The lowest band of a two-dimensional electron in a reversing magnetic field

H = −∂²/∂x² + (−i∂/∂y − A(x))² acts in the continuum plane. The field B = A′ is 2 for x < 0, −1 for 0 < x < 1, 2 for 1 < x < 2 and 1 for x > 2, and A(0) = 0. Enclose E, the bottom of the spectrum.

Bounds are rounded outwards (lower ones down, upper ones up), and the least values of G and the parabolas' minima are rounded down. Gaps come from the printed numbers.

Here A = 2x, −x, 2x − 3 and x − 1 in turn. For ψ = e^(iky)f(x), the potential for f is (A − k)², with lowest level E(k). The commutator of the two velocities gives H ≥ B ≥ −1. Keeping some kinetic energy, H ≥ −0.6975∂²/∂x² + 0.55B, a potential with steps 1.1, −0.55, 1.1 and 0.55 whose spectrum starts above 0.494.

From above, take f = 15 + 4x − 4x² on −1.5 < x < 2.5, and 0 elsewhere.
x | ∫f² | ∫f′² | ∫Af² | ∫A²f²
−1.5 to 0 | 1503/10 | 168 | −2619/20 | 12069/70
0 to 1 | 3683/15 | 16/3 | −3683/30 | 8521/105
1 to 2 | 2123/15 | 208/3 | −152/5 | 1629/35
2 to 2.5 | 263/30 | 296/3 | 1189/120 | 9479/840
The best k is ⟨A⟩ ≈ −0.5021, with energy 0.6250 + 0.5702 − 0.2521, so E ≤ 0.944.

At k = −0.5, for any continuous F, expanding ∫(f′ + Ff)² ≥ 0 bounds E(k) by the least of G = F′ − F² + (A + 0.5)².
x | F | G | least
below −1 | 1.8x | 2.05 + 2x + 0.76x² | 0.734
−1 to −0.75 | −0.12 + 1.68x | 1.9156 + 2.4032x + 1.1776x² | 0.690
−0.75 to −0.5 | −0.18 + 1.6x | 1.8176 + 2.576x + 1.44x² | 0.695
−0.5 to −0.25 | −0.28 + 1.4x | 1.5716 + 2.784x + 2.04x² | 0.689
−0.25 to 0 | −0.36 + 1.08x | 1.2004 + 2.7776x + 2.8336x² | 0.683
0 to 0.25 | −0.36 + 0.68x | 0.8004 − 0.5104x + 0.5376x² | 0.706
0.25 to 0.5 | −0.37 + 0.72x | 0.8331 − 0.4672x + 0.4816x² | 0.719
0.5 to 0.75 | −0.37 + 0.72x | 0.8331 − 0.4672x + 0.4816x² | 0.719
0.75 to 1 | −0.34 + 0.68x | 0.8144 − 0.5376x + 0.5376x² | 0.713
1 to 1.25 | −0.7 + 1.04x | 6.8 − 8.544x + 2.9184x² | 0.680
1.25 to 1.5 | −1 + 1.28x | 6.53 − 7.44x + 2.3616x² | 0.683
1.5 to 1.75 | −1.06 + 1.32x | 6.4464 − 7.2016x + 2.2576x² | 0.703
1.75 to 2 | −0.99 + 1.28x | 6.5499 − 7.4656x + 2.3616x² | 0.717
above 2 | −0.23 + 0.9x | 1.0971 − 0.586x + 0.19x² | 0.685
So E(−0.5) ≥ 0.680, against an uncertified estimate of 0.788.

Outside −5 ≤ k ≤ 5, |A − k| ≥ 4 for 0 ≤ x ≤ 2. Any zero of A − k then has 2.5 magnetic lengths of uniform field on each side. Cut out with Neumann ends, that oscillator starts above 0.98|B|, and the potential is higher everywhere else, so E(k) ≥ 0.98. In between, E(k) − k² is a minimum of functions linear in k, so it's concave and lies above its chords. Fine step potentials bound E(k) at each node:
k | E(k) ≥ | parabola below E back to the last node (rounded) | its minimum
−5 | 1.999 | – | –
−3.5 | 1.998 | k² + 8.49933333k + 19.49566667 | 1.435 at −4.25
−2 | 1.840 | k² + 5.3947k + 8.6293 | 1.353 at −2.70
−0.8 | 0.862 | k² + 1.9850k + 1.8100 | 0.824 at −0.99
−0.5 | 0.788 | k² + 1.0533k + 1.0647 | 0.787 at −0.53
−0.4 | 0.792 | k² + 0.9400k + 1.0080 | 0.787 at −0.47
0 | 0.941 | k² + 0.7725k + 0.9410 | 0.791 at −0.39
1 | 1.295 | k² − 0.6460k + 0.9410 | 0.836 at 0.32
2 | 1.056 | k² − 3.2390k + 3.5340 | 0.911 at 1.62
2.8 | 1.004 | k² − 4.8650k + 6.7860 | 0.868 at 2.43
3.5 | 1.000 | k² − 6.3057k + 10.8200 | 0.879 at 3.15
4.3 | 0.999 | k² − 7.8013k + 16.0544 | 0.839 at 3.90
5 | 0.999 | k² − 9.3000k + 22.4990 | 0.876 at 4.65
The weakest stretch, −0.5 to −0.4, gives E ≥ 0.787.

Finite elements at k = −0.479 give E ≤ 0.78778. Adding nodes where the bound is weakest, with each E(k) bounded to five places:
nodes | weakest k | lower | gap/max abs(B) | seconds
2 | 0.05 | −24 | 12 | 0.9
4 | −2.39 | −4.8 | 2.8 | 2
7 | 0.97 | −0.01 | 0.40 | 2
11 | −0.45 | 0.739 | 0.024 | 4
15 | −0.48 | 0.78763 | 7.5e-5 | 5
With 15 nodes, the parabolas stay above the unrounded upper bound outside [−0.5, −0.4], so any minimizing k lies there.

At k = −0.479, ⟨x⟩ ≈ 0.54, ⟨(A − k)²⟩ ≈ 0.296 and E″ ≈ 1.5, and the regions hold 0.2388, 0.4929, 0.2483 and 0.0200 of the state (uncertified). The band dips at least 0.212 below the bulk Landau level 1.